Building the Kantorovich potential of five electrons on 12 sites of a triangular lattice

A finite lattice model has five electrons, at most one per site. Along two unit vectors at 60°, the sites are A (2,0), B (1,1), C (2,1), D (3,1), E (0,2), F (1,2), G (2,2), H (0,3), J (1,3), K (2,3), L (0,4), M (1,4):

    A
   B C D
  E F G
   H J K
    L M

The Coulomb pair energy 120/r is rounded to w = 120, 69, 60, 45, 40, 35, 33 at squared distances r² = 1, 3, 4, 7, 9, 12, 13. The mean occupations are ρ = A 0.6, B 0.7, C 0.3, D 0.3, E 0.5, F 0.5, G 0.2, H 0.6, J 0.2, K 0.5, L 0.3, M 0.3. A plan is a mixture of configurations (lists of occupied sites) with these means, and V is the least mean repulsion of any plan. No quantum state with these occupations has less.

The pair energies are
    B   C   D   E   F   G   H   J   K   L   M
A 120 120  69  60  69  60  45  45  40  35  33
B     120  60 120 120  69  69  60  45  45  40
C         120  69 120 120  60  69  60  45  45
D              45  69 120  45  60  69  40  45
E                 120  60 120  69  45  60  45
F                     120 120 120  69  69  60
G                          69 120 120  60  69
H                             120  60 120  69
J                                 120 120 120
K                                      69 120
L                                         120

Given any potential u on the sites, call a configuration's repulsion minus its sum of u its net energy. If c is the lowest of the 792 net energies, averaging gives V ≥ c + Σ u_i ρ_i. Start from the potential of ρ less the one unit of charge nearest the site (its own first), rounded: u = A 246, B 325, C 333, D 226, E 306, F 375, G 314, H 303, J 334, K 232, L 237, M 219. The lowest is AEFGL, with c = 713 − 246 − 306 − 375 − 314 − 237 = −765, so V ≥ −765 + 1447.5 = 682.5.

If every lowest configuration has at most k electrons in a set S, but ρ(S) > k, raising u on S by δ gains δ(ρ(S) − k), until a fuller configuration ties. Each step scans many sets for an S with a large gain. It lists the configurations that are lowest, then one that ties with them soonest and its present net energy.
1. S = BDEHKL has ρ = 2.9 but gets 2 from AEFGL. AEFKL has 3 there, at 636 − 246 − 306 − 375 − 232 − 237 = −760, so δ = 5. Now u = (246, 330, 333, 231, 311, 375, 314, 308, 334, 237, 242, 219), c = −775, V ≥ 687.
2. S = ABCDFHK has ρ = 3.5 but gets at most 3 from AEFGL, AEFKL, BCEKL. BDFHM has 4 there, at 697 − 330 − 231 − 375 − 308 − 219 = −766, so δ = 9. Now u = (255, 339, 342, 240, 311, 384, 314, 317, 334, 246, 242, 219), c = −802, V ≥ 691.5.
3. S = ABCEFH has ρ = 3.2 but gets 3 from AEFKL, BCEKL, BDFHM. ACEHK has 4 there, at 679 − 255 − 342 − 311 − 317 − 246 = −792, so δ = 10. Now u = (265, 349, 352, 240, 321, 394, 314, 327, 334, 246, 242, 219), c = −832, V ≥ 693.5.
4. S = ABCFHJL has ρ = 3.2 but gets 3 from ACEHK, AEFKL, BCEKL, BDFHM. BCFHK has 4 there, at 843 − 349 − 352 − 394 − 327 − 246 = −825, so δ = 7. Now u = (272, 356, 359, 240, 321, 401, 314, 334, 341, 246, 249, 219), c = −853, V ≥ 694.9.
5. S = ABCDEFGJ has ρ = 3.3 but gets 3 from ACEHK, AEFKL, BCEKL, BCFHK, BCHJK, BDFHM. ADEFJ has 5 there, at 726 − 272 − 240 − 321 − 401 − 341 = −849, so δ = 4/2 = 2. Now u = (274, 358, 361, 242, 323, 403, 316, 334, 343, 246, 249, 219), c = −859, V ≥ 695.5.
6. S = AB has ρ = 1.3 but gets 1 from ACEHK, ADEFJ, AEFKL, BCEKL, BCFHK, BCHJK, BDFHM. ABDHJ has 2 there, at 693 − 274 − 358 − 242 − 334 − 343 = −858, so δ = 1. Now u = (275, 359, 361, 242, 323, 403, 316, 334, 343, 246, 249, 219), c = −860, V ≥ 695.8.

No set is short now, yet the lowest configurations still can't be mixed into ρ. Maximizing over all potentials at once, a linear program, gives u = (273, 362, 357, 242, 331, 404, 319, 340, 340, 242, 250, 213), c = −864 and V ≥ 696.1. Its lowest configurations do yield a plan, which attains that bound:
probability | configuration | repulsion | sum of u
0.2 | ABGHM | 120 + 60 + 45 + 33 + 69 + 69 + 40 + 69 + 69 + 69 = 643 | 1507
0.2 | BCEKL | 120 + 120 + 45 + 45 + 69 + 60 + 45 + 45 + 60 + 69 = 678 | 1542
0.1 | ABFHK | 120 + 69 + 45 + 40 + 120 + 69 + 45 + 120 + 69 + 60 = 757 | 1621
0.1 | ACEHJ | 120 + 60 + 45 + 45 + 69 + 60 + 69 + 120 + 69 + 120 = 777 | 1641
0.1 | ADEFJ | 69 + 60 + 69 + 45 + 45 + 69 + 60 + 120 + 69 + 120 = 726 | 1590
0.1 | AEFKL | 60 + 69 + 40 + 35 + 120 + 45 + 60 + 69 + 69 + 69 = 636 | 1500
0.1 | BDFHK | 60 + 120 + 69 + 45 + 69 + 45 + 69 + 120 + 69 + 60 = 726 | 1590
0.1 | BDFHM | 60 + 120 + 69 + 40 + 69 + 45 + 45 + 120 + 60 + 69 = 697 | 1561
Hence V = 0.2·643 + 0.2·678 + 0.1·757 + 0.1·777 + 0.1·726 + 0.1·636 + 0.1·726 + 0.1·697 = 696.1, which is 182.18 below the mean field, Σ_{i<j} w_ij ρ_i ρ_j = 878.28. Relative to that 182.18, the gap was 7.5% initially, 5.0% after step 1, 1.4% after step 3, 0.33% after step 5 and 0.16% after step 6.

Other starting points would have given:
trial potential | u, rounded | lowest | V ≥ | gap
zero | 0, 0, 0, 0, 0, 0, 0, 0, 0, 0, 0, 0 | ADEKL | 532 | 90%
the Hartree potential Σ_{j≠i} w_ij ρ_j | 294, 361, 417, 299, 366, 435, 410, 351, 430, 292, 321, 303 | CEGJL | 604.2 | 50%
the Fermi–Amaldi potential, 4/5 of Σ_{j≠i} w_ij ρ_j | 235, 289, 334, 240, 293, 348, 328, 281, 344, 234, 257, 242 | ACEJM | 632.7 | 35%